An electron in a plane with charges 6 and −1 at a separation of 0.05: a moment bootstrap for the energy, and which identities to add

An electron moves in the xz plane around two fixed point charges on the z axis: A, of charge 6, at z = −0.025, and B, of charge −1, at z = 0.025. Its distances are a from A and b from B. E is the ground-state energy. In atomic units, without the constant Coulomb energy between A and B,
  H = −∇²/2 + V, with V = 1/b − 6/a.
A large variational calculation gives E ≈ −55.8714 (computed), and the continuum starts at 0. The task is to prove a lower bound without a basis set.

The configurations are |a − b| ≤ 0.05 ≤ a + b. Let c = (a² + b² − 0.0025)/(2ab), the cosine of the angle between the directions to A and B. The lowest state is unique and has no nodes, so it is a function of a and b. With Δ = ∇²,
  |∇a|² = 1, |∇b|² = 1, ∇a·∇b = c, Δa = 1/a, Δb = 1/b.

Let ψ be the lowest state, ⟨X⟩ the mean of X with weight |ψ|², and g = ∇ ln ψ. For any function f, ⟨f(H − E)⟩ = 0, which after integrating by parts reads
  ⟨f|g|²/2 + f(V − E) − Δf/4⟩ = 0.
For any vector field Y, integrating by parts gives
  ⟨Y·g + div Y/2⟩ = 0,
where div(h∇v) = ∇h·∇v + hΔv. Here Y and ∇f must stay bounded near the charges, have no jumps, and grow at most like a power, so that no boundary term is left. The bootstrap keeps a few of these identities, forgets that they come from a wave function, and allows any probability distribution of the configuration and of g that satisfies them. The bound is the lowest energy of any allowed distribution. An identity that this distribution already satisfies can't improve it alone. One that it violates may not either, if other distributions tie with it. To prove a bound, add the identities with multipliers, so that f and Y become sums. Completing the square in g gives
  ⟨f(V − E) − Δf/4 + div Y/2 − |Y|²/(2f)⟩ ≤ 0, provided that f ≥ 0.
So if the function in these brackets is nowhere negative with E₀ in place of E, then (E − E₀)⟨f⟩ ≥ 0, and E ≥ E₀. “Proved” means that this was verified rigorously for all configurations by Bernstein subdivision. Proved bounds are rounded down, and the gaps and their percentages come from the bounds and E as printed. Limits are for ε → 0⁺, and a vanishing probability can still add to a mean that is large there. The distributions are rounded, so they meet even the kept identities only to within about 3% of their terms.

Each round scans a list of 28 simple identities for single additions, taking each f with its matching Y. It also looks for groups, by adding all the identities up to some degree and, if they gain, dropping the least useful in turn. It sets aside additions that gain too little, are numerically doubtful, or would bring more than 6 new identities or 17 in all. Of the rest it keeps the one with the largest estimate of ln(old gap/new gap)/(n + 1), even if another has a better bound. Here n is the number of identities added, and the gap is to the computed E. Any other additions shown are picked afterwards, and only if their bounds are worse and don't nearly tie. The tests on the distributions also come afterwards, and play no part in the choice.

Start with (1), (2) and (3):
  (1) f = 1: ⟨|g|²⟩/2 + ⟨1/b⟩ − 6⟨1/a⟩ − E = 0.
  (2) Y = ∇a: ⟨∇a·g⟩ + ⟨1/a⟩/2 = 0.
  (3) Y = ∇b: ⟨∇b·g⟩ + ⟨1/b⟩/2 = 0.
With f = 1 and Y = 12.2∇a − 0.9∇b, E ≥ −63.9 is proved, which leaves a gap of 8.0 to the computed E.

Round 1. Some of the candidate identities:
  (4) f = b: ⟨b|g|²⟩/2 − ⟨1/b⟩/4 + 1 − 6⟨b/a⟩ − E⟨b⟩ = 0.
Adding identities to those kept so far would give (computed):
  (4): E ≥ −59.2
Keep (4). With f = 1 + 0.4b and Y = 12.33∇a − 0.6∇b, E ≥ −59.4 is proved, which leaves a gap of 3.5.
The allowed distribution with the lowest energy is about this one (computed), which no wave function has:
  probability 0.84 at a = 0.078, b = 0.104 (on the side of A), with g = −11.8∇a + 0.58∇b
  probability 0.16 at a = 0.013, b = 0.037 (between A and B, on the side of A), with g = −12.2∇a + 0.59∇b

Round 2. Some of the candidate identities, tested on this distribution with E = −59.4:
  (5) Y = a∇a: ⟨a∇a·g⟩ + 1 = 0.
    Here the left side is −0.77 + 1.00 ≈ 0.23.
  (6) Y = a∇b: ⟨a∇b·g⟩ + ⟨a/b⟩/2 + ⟨c⟩/2 = 0.
    Here the left side is −0.622 + 0.343 + 0.293 ≈ 0.014.
  (7) Y = b∇b: ⟨b∇b·g⟩ + 1 = 0.
    Here the left side is −0.79 + 1.00 ≈ 0.21.
  (8) f = a: ⟨a|g|²⟩/2 − ⟨1/a⟩/4 − 6 + ⟨a/b⟩ − E⟨a⟩ = 0.
    Here the left side is 4.34 − 5.77 − 6.00 + 0.69 + 4.02 ≈ −2.72.
  (9) Y = b∇a: ⟨b∇a·g⟩ + ⟨b/a⟩/2 + ⟨c⟩/2 = 0.
    Here the left side is −1.06 + 0.79 + 0.29 ≈ 0.02.
Adding identities to those kept so far would give (computed):
  (5): E ≥ −58.8
  (6): E ≥ −59.2
  (6), (7) and (8): E ≥ −57.2
  (9): E ≥ −59.2
Keep (6), (7) and (8). Leaving one of them out would give, for example (computed):
  (6) and (7) alone: E ≥ −58.9
  (7) and (8) alone: E ≥ −57.9
With f = 1 − 0.55a + 0.7b and Y = 12.146∇a + (−0.926 − 7a + 6b)∇b, E ≥ −57.27 is proved, which leaves a gap of 1.4.
The allowed distribution with the lowest energy is about this one (computed), which no wave function has:
  probability 0.46 at a = 0.115, b = 0.103 (on the side of B), with g = −12∇a + 1.1∇b
  probability 0.4 at a = 0.08, b = 0.13 (on the axis, on the side of A), with g = −11.6∇a + 0.67∇b
  probability 0.14 at a = 0.0295, b = 0.0205 (between A and B, on the side of B), with g = −12.2∇a + ∇b
  probability 9ε at a = ε, b = 0.05 + ε (at A), with g = −11.7∇a + 0.6∇b

Round 3. Some of the candidate identities, tested on this distribution with E = −57.27:
  (10) f = b²: ⟨b²|g|²⟩/2 − 1 − 6⟨b²/a⟩ + ⟨b⟩ − E⟨b²⟩ = 0.
    Here the left side is 0.71 − 1.00 − 0.91 + 0.10 + 0.67 ≈ −0.43.
  (11) Y = b²∇a: ⟨b²∇a·g⟩ + ⟨b²/a⟩/2 + ⟨bc⟩ = 0.
    Here the left side is −0.128 + 0.076 + 0.092 ≈ 0.040.
  (12) Y = b²∇b: ⟨b²∇b·g⟩ + 3⟨b⟩/2 = 0.
    Here the left side is −0.120 + 0.153 ≈ 0.033.
  (13) f = ab: ⟨ab|g|²⟩/2 − ⟨a/b⟩/4 − ⟨b/a⟩/4 + ⟨a⟩ − 6⟨b⟩ − ⟨c⟩/2 − E⟨ab⟩ = 0.
    Here the left side is 0.587 − 0.240 − 0.402 + 0.089 − 0.614 − 0.337 + 0.555 ≈ −0.362.
  (14) Y = ab∇a: ⟨ab∇a·g⟩ + ⟨b⟩ + ⟨ac⟩/2 = 0.
    Here the left side is −0.107 + 0.102 + 0.038 ≈ 0.033.
  (15) f = a²: ⟨a²|g|²⟩/2 − 1 + ⟨a²/b⟩ − 6⟨a⟩ − E⟨a²⟩ = 0.
    Here the left side is 0.53 − 1.00 + 0.08 − 0.53 + 0.50 ≈ −0.42.
  (9) as above.
    Here the left side is −1.13 + 0.80 + 0.34 ≈ 0.01.
Adding identities to those kept so far would give (computed):
  (10), (11) and (12): E ≥ −57.16
  (10), (12), (13), (14) and (15): E ≥ −56.70
  (9): E ≥ −57.22
Keep (10), (12), (13), (14) and (15). Leaving one of them out would give, for example (computed):
  (10), (12), (13) and (14) alone: E ≥ −56.79
  (10), (12), (13) and (15) alone: E ≥ −56.90
With f = 1 − 0.4a + 0.43b − 4a² + 11ab − 6.06b² and Y = (12.152 + 30ab)∇a + (−1.145 − 5a + 3.5b − 20b²)∇b, E ≥ −56.72 is proved, which leaves a gap of 0.85.
The allowed distribution with the lowest energy is left out, because once rounded it would make an addition that gains look useless.

Round 4. Some of the candidate identities:
  (16) f = a²b: ⟨a²b|g|²⟩/2 − ⟨a²/b⟩/4 − ⟨b⟩ + ⟨a²⟩ − 6⟨ab⟩ − ⟨ac⟩ − E⟨a²b⟩ = 0.
  (17) Y = a²b∇a: ⟨a²b∇a·g⟩ + 3⟨ab⟩/2 + ⟨a²c⟩/2 = 0.
  (18) Y = a²b∇b: ⟨a²b∇b·g⟩ + ⟨a²⟩ + ⟨abc⟩ = 0.
  (19) Y = ab∇b: ⟨ab∇b·g⟩ + ⟨a⟩ + ⟨bc⟩/2 = 0.
Adding identities to those kept so far would give (computed):
  (9): E ≥ −56.68
  (16), (17) and (18): E ≥ −56.18
  (19): E ≥ −56.69
  (11): no gain (meaning under about 1% of what is left to gain)
Keep (16), (17) and (18). Leaving one of them out would give, for example (computed):
  (16) and (17) alone: E ≥ −56.19
  (16) and (18) alone: E ≥ −56.21
With f = 1 + 0.04a + 0.722b − 6a² + 6ab − 6.7b² + 17a²b and Y = (12.4051 + 7ab + 200a²b)∇a + (−0.975 − 8.4a + 3.45b − 20b² − 90a²b)∇b, E ≥ −56.2 is proved, which leaves a gap of 0.33.
The allowed distribution with the lowest energy is left out, because once rounded it would make an addition that gains look useless.

Round 5. Some of the candidate identities:
  (20) Y = ab²∇a: ⟨ab²∇a·g⟩ + ⟨b²⟩ + ⟨abc⟩ = 0.
  (21) Y = a²∇a: ⟨a²∇a·g⟩ + 3⟨a⟩/2 = 0.
  (22) Y = b³∇a: ⟨b³∇a·g⟩ + ⟨b³/a⟩/2 + 3⟨b²c⟩/2 = 0.
Adding identities to those kept so far would give (computed):
  (20): no gain
  (21): E ≥ −56.17
  (19): no gain
  (11): no gain
  (22): E ≥ −56.17
  (20) and (22): E ≥ −56.11
Keep (20) and (22). With f = 1 + 0.07a + 0.4846b − 7.7a² + 9.1ab − 7.3b² + 17a²b and Y = (12.3668 + 20ab − 300a²b + 500ab² − 260b³)∇a + (−1.057 − 8.1a + 1.98b − 21b² + 160a²b)∇b, E ≥ −56.13 is proved, which leaves a gap of 0.26.

With 17 identities, the gap is 3.2% of the first one, and 0.46% of the binding energy.